Sturmian bounds for Li₄H₃¹⁴⁺ as a piece of the face-centred cubic lattice

Nuclei 1–7, of charges 1, 3, 3, 3, 3, 1, 1, are fixed at (0,0,1), (0,1,0), (0,1,2), (1,0,0), (1,0,2), (1,1,1) and (2,2,1), in units of 0.8/√2. An electron in ℝ³, at distances r₁, …, r₇ from them, has H = −½Δ − 1/r₁ − 3/r₂ − 3/r₃ − 3/r₄ − 3/r₅ − 1/r₆ − 1/r₇ in atomic units. We enclose its ground energy E.

Bounds are rounded outwards (lower ones down, upper ones up), and the ratios Mv/v up for E's lower bound and down for its upper one. Gaps and percentages of −E come from the printed bounds.

The point group C₂v makes the sites within {2–5} equivalent. The table gives the distances Rᵢⱼ, the potential of the other charges Zⱼ, and ⟨H⟩ (rounded up) in each nucleus's own 1s orbital. Distances, overlaps and matrices are shown rounded, but used unrounded.
site | to 1 | to 2 | to 3 | to 4 | to 5 | to 6 | to 7 | Σ Zⱼ/Rᵢⱼ | 1s energy
1 | 0 | 0.8 | 0.8 | 0.8 | 0.8 | 0.8 | 1.6 | 16.9 | −11.4
2 | 0.8 | 0 | 1.13 | 0.8 | 1.39 | 0.8 | 1.39 | 11.8 | −16.0
6 | 0.8 | 0.8 | 0.8 | 0.8 | 0.8 | 0 | 0.8 | 17.5 | −11.6
7 | 1.6 | 1.39 | 1.39 | 1.39 | 1.39 | 0.8 | 0 | 10.5 | −9.22
Site 2 gives E ≤ −16.0, and merging all 15 units of charge gives E ≥ −112.5.

In the inner product of −½Δ + k²/2, k/rᵢ = Σₙ Pᵢₙ/n, where Pᵢₙ projects on the n² Sturmians of shell n about site i (hydrogen orbitals, all with exponent k). So H ≥ −k²/2 exactly when K = Σ ZᵢPᵢₙ/n is at most k (Birman–Schwinger). Past shell N, replacing 1/n by 1/(N+1) raises K and gives a lower bound on E, while replacing it by 0 gives an upper bound. As Σₙ Pᵢₙ = 1, either leaves a finite matrix.

For N = 1, K ≤ 7.5 + ½Σ ZᵢPᵢ₁, and that sum's nonzero eigenvalues are those of Mᵢⱼ = S(Rᵢⱼ)Zⱼ, with the overlap S(R) = (1+kR)e^(−kR). For a positive v, the top one lies between the least and greatest (Mv)ᵢ/vᵢ (Collatz–Wielandt). At k = 9.1, S(0.8) = 0.0057 and the rest are under 0.0005. With v = 1 the greatest ratio is 3.030. So K ≤ 7.5 + 3.030/2 ≤ 9.1, and E ≥ −41.405.
For the upper bound, K ≥ Σ ZᵢPᵢ₁. At k = 4, S(0.8) = 0.171, S(1.13) = 0.060, S(1.39) = 0.026 and S(1.6) = 0.012. Here are M, with its columns summed over equivalent sites, and a v:
M | 1 | 2–5 | 6 | 7 | v | Mv/v
1 | 1 | 2.054 | 0.171 | 0.012 | 5 | 4.049
2 | 0.171 | 3.770 | 0.171 | 0.026 | 7 | 4.018
6 | 0.171 | 2.054 | 1 | 0.171 | 5 | 4.081
7 | 0.012 | 0.307 | 0.171 | 1 | 1 | 4.069
So K reaches 4.018 ≥ 4, and E ≤ −8.

More shells, with k tuned, give these bounds in interval arithmetic. Only functions invariant under C₂v are needed, as the ground state is positive.
N | functions | tail 15/(N+1) | lower | upper | gap/(−E) | time
1 | 4 | 15/2 | −40.6 | −8.0 | 174% | 40 ms
2 | 14 | 5 | −25.1 | −11.9 | 70% | 40 ms
3 | 35 | 15/4 | −20.5 | −15.5 | 27% | 30 ms
4 | 69 | 3 | −19.4 | −17.6 | 9.6% | 40 ms
6 | 193 | 15/7 | −18.93 | −18.61 | 1.7% | 80 ms
8 | 414 | 5/3 | −18.86 | −18.71 | 0.80% | 0.2 s
12 | 1259 | 15/13 | −18.820 | −18.774 | 0.24% | 2.6 s
14 | 1939 | 1 | −18.814 | −18.784 | 0.16% | 7.3 s
From N = 8 to 14 the gap falls like N^−2.9. The upper bound passes site 2's −16.0 by N = 4. An uncertified Ritz calculation in 373 Gaussians gives −18.802.

A cut only misprices the weight beyond it. Here, uncertified, are the N = 14 trial state's weights ⟨Pᵢₙ⟩ in percent, the Gaussians' ⟨1/rᵢ⟩ = −∂E/∂Zᵢ, and the same derivative of the N = 2 lower bound.
site | n=1 | 2 | 3 | 4 | 5 | 6 | 7 | n>7 | ⟨1/rᵢ⟩ | at N=2
1 | 12.1 | 34.8 | 36.2 | 11.8 | 1.6 | 1.1 | 0.7 | 1.7 | 1.67 | 2.27
2 | 14.1 | 20.5 | 27.0 | 21.5 | 9.7 | 3.2 | 1.1 | 2.9 | 1.54 | 3.32
6 | 14.2 | 36.1 | 34.1 | 10.4 | 1.7 | 1.1 | 0.7 | 1.7 | 1.74 | 2.27
7 | 0.1 | 1.5 | 9.2 | 26.8 | 35.9 | 17.9 | 2.1 | 6.5 | 0.803 | 2.19
So ⟨−½Δ⟩ ≈ −18.80 + 1.67 + 12×1.54 + 1.74 + 0.803 ≈ 3.9. Cutting only some sites from 8 shells to 2 drops the lower bound from −18.86 to −22.65 for {2–5} (20% of −E), −19.33 for {7} (2.5%), −18.95 for {1} (0.48%) and −18.94 for {6} (0.43%).

Changing the charge of {1}, at N = 8:
charge | E
0.25 | [−17.66, −17.50]
0.5 | [−18.05, −17.90]
0.75 | [−18.45, −18.30]
1 | [−18.86, −18.71]
1.25 | [−19.28, −19.14]
1.5 | [−19.72, −19.58]
E is concave in it, with slope −⟨1/r₁⟩. So the chords from 1 to 0.25 and 1.5 prove 1.4 ≤ ⟨1/r₁⟩ ≤ 2.02.